Boundary terms in a cluster bound for the Hubbard model on the orthogonal-dimer chain at n = 1

Spin-½ electrons move on an infinite one-dimensional lattice with sites A, B, C and D in each cell. Each cell's bonds, with the far end's cell offset in brackets, are of three types:
  α (sides): A–B, A–C, B–D, C–D, with t = 1
  β (dimers): B–C, with t = 2
  γ (dimers): D–A(1), with t = 2
Each site has three bonds.

  H = −Σ_bonds t T_ij + Σ_sites U d_i,

with T_ij = Σ_σ (c†_iσ c_jσ + h.c.), n_i = n_i↑ + n_i↓ and d_i = n_i↑ n_i↓. Here U = 12. There is n = 1 electron per site, and e is the ground-state energy per site.

Take the cluster A0 B0 C0 D0 A1, with sites numbered 1 to 5 in that order. Sites are named by position, so B1 is site B of cell 1. Which equalities between the means of equivalent operators raise its lower bound on e most, once the weights of H's own terms are optimized?

Bounds are rounded outwards (lower ones down, upper ones up). Gaps and percentages come from the printed numbers.

Averaging a ground state over the lattice's symmetries keeps its energy and gives equivalent terms equal means. The equivalent sites are A ~ D and B ~ C. So if a cluster operator h has the same total coefficient, for each type of term, as one cell of H − μ Σ n_i, then 4e − 4μ = ⟨h⟩, which is at least the lowest level λ of h over all sectors of particle number and Sᶻ. Each bound has its own best μ, and a cluster's means refer to a mixture of the lowest states of h with the right density. The cluster has the bonds α 12 13 24 34, β 23, γ 45. Equal weights give
  h = −(T_12 + T_13 + T_24 + T_34) − 2(T_23 + T_45) + 8(d_1 + d_4 + d_5) + 12(d_2 + d_3) − μ[(2/3)(n_1 + n_4 + n_5) + (n_2 + n_3)],
and e ≥ −0.80745 at μ ≈ 10.13. The largest sector has 100 states. Some of the means that should agree are (uncertified)
  d_1 0.015, d_4 0.082, d_5 0.078.
The optimized weights, at μ = 8.9, round to
  h = −1.428(T_12 + T_13)/2 − 2.572(T_24 + T_34)/2 − 2 T_23 − 2 T_45 + 0.005 d_1 + 19.097 d_4 + 4.898 d_5 + 24(d_2 + d_3)/2 − 0.06 n_1 − 12.634 n_4 − 5.106 n_5 − 17.8(n_2 + n_3)/2.
With 0, 1, 2, … electrons the lowest levels are about 0.00, −14.13, −25.39, −32.73, −38.395, −38.395, −38.395, −37.92, −35.81, −30.71, −23.20. The proved minimum gives e ≥ [−38.39526 + 8.9 × 4]/4 ≥ −0.69882. A separate certificate, not shown, has less rounded coefficients, and its own minimum over all particle numbers gives −0.69872.

Upper bounds come from trial states. Uncorrelated sites, filled at random so as to minimize just the on-site terms, have energy 0. A Hartree–Fock state in a doubled cell (local spins up to 0.46, hardly any net spin) gives e ≤ −0.42331. Matrix-product states of bond dimension 16 and 40 give e ≤ −0.68894 and −0.68905. A gap is the distance from a lower bound to −0.68905, relative to the energy 0.68905 gained over the uncorrelated sites.

If operators F and G are equivalent in the lattice, a multiple of F − G may be added to h, and the best one forces ⟨F⟩ = ⟨G⟩. Below, operators are averaged over the permutations generated by (2 3). We write S_i for the spin at i, X_ij = Σ_σ (c†_iσ c_jσ + h.c.) n_i,−σ, Y_ij = Σ_σ (c†_iσ c_jσ + h.c.)(n_i,−σ − n_j,−σ)² and S_ij = ½ c†_i σ c_j + h.c. (σ being the Pauli matrices). For the five types of operator whose means disagree most, among simple ones on up to three orbitals, imposing just the most violated relation gives
  S_2·S_13 − S_2·S_34, with mean 0.024: e ≥ −0.69773;
  X_21 − X_24, with mean 0.017: e ≥ −0.69769;
  X_14 − X_41, with mean 0.017: e ≥ −0.69855;
  Y_12 − Y_24, with mean 0.017: e ≥ −0.69756;
  X_45 − X_54, with mean 0.007: e ≥ −0.69818.
Each step below makes such trials and keeps the best, reoptimizing all coefficients. An arrow is a translation, and ~ another symmetry.
step | F | G | their sites | ⟨F⟩, ⟨G⟩ before | both after | lower bound | its rise as a share of the starting gap
1 | Y_12 | Y_24 | A0 B0 ~ B0 D0 | 0.156, 0.139 | 0.142 | −0.69756 | 12%
2 | X_45 | X_54 | D0 A1 ~ A1 D0 | 0.574, 0.563 | 0.569 | −0.69591 | 17%
3 | X_14 | X_41 | A0 D0 ~ D0 A0 | −0.008, −0.049 | −0.025 | −0.69496 | 10%
4 | X_21 | X_24 | B0 A0 ~ B0 D0 | 0.086, 0.079 | 0.083 | −0.69473 | 2.4%
5 | X_12 | X_42 | A0 B0 ~ D0 B0 | 0.137, 0.130 | 0.131 | −0.69437 | 3.7%

At step 2 the largest mismatch, 0.030 between X_14 and X_41, would have gained 0.00063, against 0.00165 for the one kept.

Optimizing the weights of H's terms imposes 5 relations and gives −0.69872. Whole families, with P_ij = c†_i↑ c†_i↓ c_j↓ c_j↑ + h.c. and R_kij = c†_k↑ c†_k↓ (c_i↓ c_j↑ + c_j↓ c_i↑) + h.c., add to that:
family | more relations | lower bound | share of that gap closed
+ X_ij | 4 | −0.69619 | 26%
+ S_k·S_ij | 3 | −0.69729 | 15%
+ Y_ij | 1 | −0.69756 | 12%
+ n_i d_j | 4 | −0.69759 | 12%
+ d_k T_ij | 3 | −0.69774 | 10%
+ R_kij | 3 | −0.69808 | 6.6%
+ n_k S_i·S_j | 3 | −0.69812 | 6.2%
+ n_i n_j | 1 | −0.69814 | 6.0%
+ n_k T_ij | 3 | −0.69830 | 4.3%
+ S_i·S_j | 1 | −0.69831 | 4.2%
+ P_ij | 1 | −0.69842 | 3.1%
+ n_k n_i n_j | 1 | −0.69845 | 2.8%
+ d_k S_i·S_j | 3 | −0.69870 | 0.2%
+ the families on up to two orbitals together | 13 | −0.69430 | 46%
+ the families on up to three orbitals together | 32 | −0.69413 | 47%
The first eight families' largest mismatches at the optimized weights are X_21 0.097 against X_24 0.080; S_2·S_13 −0.031 against S_2·S_34 −0.055; Y_12 0.156 against Y_24 0.139; n_4 d_2 0.044 against n_1 d_2 0.042; d_2 T_34 −0.012 against d_2 T_13 −0.019; R_423 −0.003 against R_123 −0.008; n_4 S_2·S_3 −0.663 against n_1 S_2·S_3 −0.665; n_2 n_4 0.994 against n_1 n_2 0.992.
The family d_i d_j, with one relation, gains next to nothing alone and has no row. The last row took 0.6 s from a warm start, and the five chosen relations reach 95% of its gain over their starting point.

The gap 0.00508 of the best bound splits among the terms of H by the difference of their uncertified means:
term | coefficient per site | mean in the bound | in the best trial state | part of the gap
d_i on A and D | 6 | 0.05398 | 0.05380 | −0.00108
d_i on B and C | 6 | 0.04487 | 0.04343 | −0.00864
T_ij on α bonds | −1 | 0.17823 | 0.16482 | 0.01341
T_ij on β bonds | −0.5 | 1.09895 | 1.10726 | −0.00416
T_ij on γ bonds | −0.5 | 1.11910 | 1.10802 | 0.00554
These approximate parts add up to 0.00507.

Result: −0.69413 ≤ e ≤ −0.68905, a gap of 0.74%. The lower bound comes from adding the families on up to three orbitals together, by a separate certificate that is not shown. The best mean-field energy found, −0.42331, is too high by 0.26574 to 0.27082.